Weighted clusters for a compass–Heisenberg-type model on the diamond-decorated tungsten carbide net, K = (−1, −1, −1), J = 1

Spins 1/2 with Pauli matrices σ = (X, Y, Z) sit on the infinite tungsten carbide net with every bond replaced by a bonded pair of sites, each joined to both its ends. Its 3D cell has 14 sites (A1, A2, B1 to B12), and B1(1,0,0) is B1 shifted by (1,0,0) cells. Each cell's 30 bonds form three symmetry classes:
class 1, K₁ = −1: x-bonds A1–B3, A1–B5, A1–B6, A1–B7, A1–B8, A1–B9, A2–B1(1,0,0), A2–B2(1,0,0), A2–B4(0,−1,0), A2–B10, A2–B11, A2–B12(0,−1,0) (making six-arm stars)
class 2, K₂ = −1: y-bonds A1–B1, A1–B2, A1–B4, A1–B10, A1–B11, A1–B12; z-bonds A2–B3(0,0,−1), A2–B5(1,0,−1), A2–B6(1,0,−1), A2–B7(0,−1,−1), A2–B8(0,−1,−1), A2–B9(0,0,−1) (making six-arm stars)
class 3, K₃ = −1: y-bonds B3–B9, B5–B6, B7–B8; z-bonds B1–B2, B4–B12, B10–B11 (making dimers)
H = Σ K σᵞᵢσᵞⱼ + J Σ σᵢ·σⱼ counts each bond once, with J = 1. Here γ is the bond's own axis. Bound the ground-state energy per site, e.

Bounds are rounded outwards (lower ones down, upper ones up). Unless stated otherwise, gaps and percentages come from the printed numbers.

Let k₁, k₂, k₃ be the means of ⟨σᵞσᵞ⟩ over each class and c₁, c₂, c₃ those of ⟨σ·σ⟩ over each class. Then e = −(6/7)k₁ − (6/7)k₂ − (3/7)k₃ + (6/7)c₁ + (6/7)c₂ + (3/7)c₃. A symmetry that permutes the bonds' axes permutes X, Y and Z with them, by a rotation that includes time reversal if the permutation is odd. One bond is diagonal in Bell states, with levels −2, 2, 0, 0. Term by term, e ≥ −(15/7) × 2 > −4.2858.

Any state bounds e from above. These repeat a unit along the given cell vectors, perhaps with commuting or disjoint gates on top, so that interval arithmetic can evaluate them on the infinite lattice.
optimized unit | repeated by | e ≤
14 unentangled spins | (1,0,0) (0,1,0) (0,0,1) | −1.3124
14 spins with 30 commuting gates exp(−iθSᶻSᶻ), one a bond, in local axes | (1,0,0) (0,1,0) (0,0,1) | −1.3996
one 14-site cluster | (1,0,0) (0,1,0) (0,0,1) | −1.3692
one 16-site and one 12-site cluster joined by four 4-site gates | (1,1,−1) (1,0,0) (0,1,1) | −1.3898

For Anderson's cluster bound, spread one cell's total couplings, −12 for k₁, −12 for k₂, −6 for k₃, 12 for c₁, 12 for c₂ and 6 for c₃, over the matching terms in a cluster, to make an operator W. Averaged over its symmetry copies, ⟨W⟩ = 14e in the ground state, so e ≥ λ/14 for its lowest eigenvalue λ. The weights can be tuned, and other terms added with weights that cancel over equivalent places, since neither changes that average. These are five of 38 clusters tried with tuned weights, each the best trade-off of bound and simplicity in its size range, except III, picked as a weaker contrast:
I, a triangle with three of its eleven neighbours: A1, B3, B9, A2(0,0,1), B10, B11
II, B1 with its three neighbours and four further sites: B1, A1, B2, A2(−1,0,0), B6(0,0,−1), B5(0,0,−1), B3(−1,0,−1), B8(−1,−1,−1)
III, A1 with six of its twelve neighbours and three further sites: A1, B1, B2, B4, B10, B11, B12, A2, A2(−1,0,0), A2(0,1,0)
IV, a triangle with eight of its eleven neighbours: A1, B1, B2, B4, B10, B11, B12, B3, B7, B8, B9
V, a triangle with its eleven neighbours: A1, B3, B9, A2(0,0,1), B10, B11, B5, B6, B7, B8, B1, B2, B4, B12

The table has certified lower bounds on e, with the number of free weights in brackets. The gap is from a row's best bound to the best trial state's energy, relative to that energy's magnitude, 1.3996.
cluster | sites | bonds by class | equal weights | tuned weights | added pair terms | added four-site terms | gap | seconds
I | 6 | 2+4+2 | −2.1116 | −1.7090 (4) | −1.6962 (8) | none free | 21% | 0.3
II | 8 | 2+6+2 | −2.0191 | −1.6204 (12) | −1.5589 (36) | not run | 11% | 0.8
III | 10 | 6+6+3 | −1.9307 | none free | none free | none free | 38% | 0.2
IV | 11 | 4+6+5 | −1.6865 | −1.5375 (6) | −1.4661 (24) | not run | 4.8% | 2
V | 14 | 6+8+6 | −1.6350 | −1.4842 (12) | −1.4336 (54) | not run | 2.4% | 61
On V, tuned weights close 64% of the gap from −1.6350 and added pair terms 21%. The 8 sites of II beat the 10 of III by 0.3718.

Number the sites of V from 1 to 14. Each row's terms share its weight evenly.
for | terms | equal weight | mean in a ground state of that W | tuned weight
k₁ | 1–2, 1–3 | −4 | −0.083 | −5.97
k₁ | 1–7, 1–8, 1–9, 1–10 | −8 | −0.106 | −6.03
k₂ | 1–5, 1–6 | −3 | −0.075 | −3.63
k₂ | 1–11, 1–12, 1–13, 1–14 | −6 | −0.075 | −7.31
k₂ | 2–4, 3–4 | −3 | −0.585 | −1.06
k₃ | 2–3 | −1 | 0.551 | −2.76
k₃ | 5–6 | −1 | 0.989 | 0.3
k₃ | 7–8, 9–10 | −2 | 0.413 | −4.18
k₃ | 11–12, 13–14 | −2 | 0.989 | 0.64
c₁ | 1–2, 1–3 | 4 | −0.902 | 5.18
c₁ | 1–7, 1–8, 1–9, 1–10 | 8 | −1.176 | 6.82
c₂ | 1–5, 1–6 | 3 | −1.046 | 3.73
c₂ | 1–11, 1–12, 1–13, 1–14 | 6 | −1.046 | 7.48
c₂ | 2–4, 3–4 | 3 | −1.908 | 0.79
c₃ | 2–3 | 1 | 1.000 | 2.13
c₃ | 5–6 | 1 | 1.000 | 0.15
c₃ | 7–8, 9–10 | 2 | 1.000 | 3.09
c₃ | 11–12, 13–14 | 2 | 1.000 | 0.63
Equal weights let c₂ be −1.908 on 2–4 but −1.046 on the equivalent 1–5. Tuning gives these two terms the weights 0.40 and 1.9, and both means become −1.108 in a mixture of the tuned W's lowest states. With these rounded weights, interval Cholesky factorization proves W ≥ −20.7787, so e ≥ −1.4842.

That optimum still tells apart operators that the lattice makes equivalent. Added terms equalize the sets (a) and (b) in turn, each the best of up to four tried, using five of the 42 further free weights.
set | added terms | mean just before its turn | weight
(a) | Z₂Z₃ | 0.418 | 0.73
(a) | Y₅Y₆ | −0.049 | −0.6
(a) | Z₇Z₈, Z₉Z₁₀ | 0.512 | 1.07
(a) | Y₁₁Y₁₂, Y₁₃Y₁₄ | −0.049 | −1.2
(b) | Z₁Z₅, Z₁Z₆ | −0.698 | 0.37
(b) | Z₁Z₁₁, Z₁Z₁₂, Z₁Z₁₃, Z₁Z₁₄ | −0.698 | 0.76
(b) | Y₂Y₄, Y₃Y₄ | −0.846 | −1.13
The 18 earlier weights are now −6.49, −5.51, −3.62, −7.22, −1.16, −3.36, 0.23, −3.34, 0.47, 5.57, 6.43, 3.62, 7.24, 1.14, 1.97, 0.64, 2.27, 1.12. With this rounding, W ≥ −20.1559, so e ≥ −1.4398, a gain of 0.0444. With unrounded weights, the two steps bring 87% and 13% of the gain. The table's −1.4336 comes from a separate certificate, with all 54 free weights tuned to seven decimals.

The best lower bound is the table's entry for V with added pair terms, whose certificate isn't printed. So −1.4336 ≤ e ≤ −1.3996, which is 0.0872 to 0.1212 below the unentangled state's −1.3124. Diagonalizing 14 sites with periods (1,0,0) (0,1,0) (0,0,1) gives an uncertified −1.4085.
uncertified mean | optimum of cluster V | best trial state | difference × coefficient in e
k₁ | −0.0815 | −0.0784 | −0.0027
k₂ | −0.1781 | −0.2925 | 0.0981
k₃ | 0.8129 | 0.8596 | −0.0200
c₁ | −0.9770 | −0.9600 | 0.0146
c₂ | −1.0487 | −1.1140 | −0.0560
c₃ | 1.0000 | 1.0000 | 0.0000
The last column adds up to 0.0340, which is cluster V's gap.

Retuning cluster IV, without added terms, at other values of J gives these bounds, beside some of its uncertified means:
J | e ≥ | c₁ | c₂ | c₃
0.25 | −1.0184 | 0.13 | 0.58 | 1.00
0.5 | −0.9490 | −1.03 | −0.29 | 1.00
0.75 | −1.1948 | −1.04 | −0.96 | 1.00
1.25 | −1.8991 | −1.12 | −1.09 | 1.00
1.5 | −2.2703 | −1.16 | −1.09 | 1.00
2 | −3.0561 | −0.95 | −0.86 | −0.13
Used as a trial state at another J, the original ground state has energy e + ((6/7)c₁ + (6/7)c₂ + (3/7)c₃)(J − 1), which can't be below that row's bound. Since e ≤ −1.3996, J = 2 gives (6/7)c₁ + (6/7)c₂ + (3/7)c₃ ≥ (−3.0561 + 1.3996)/1 ≥ −1.657 and J = 0.5 gives (6/7)c₁ + (6/7)c₂ + (3/7)c₃ ≤ (−0.9490 + 1.3996)/(−0.5) ≤ −0.901.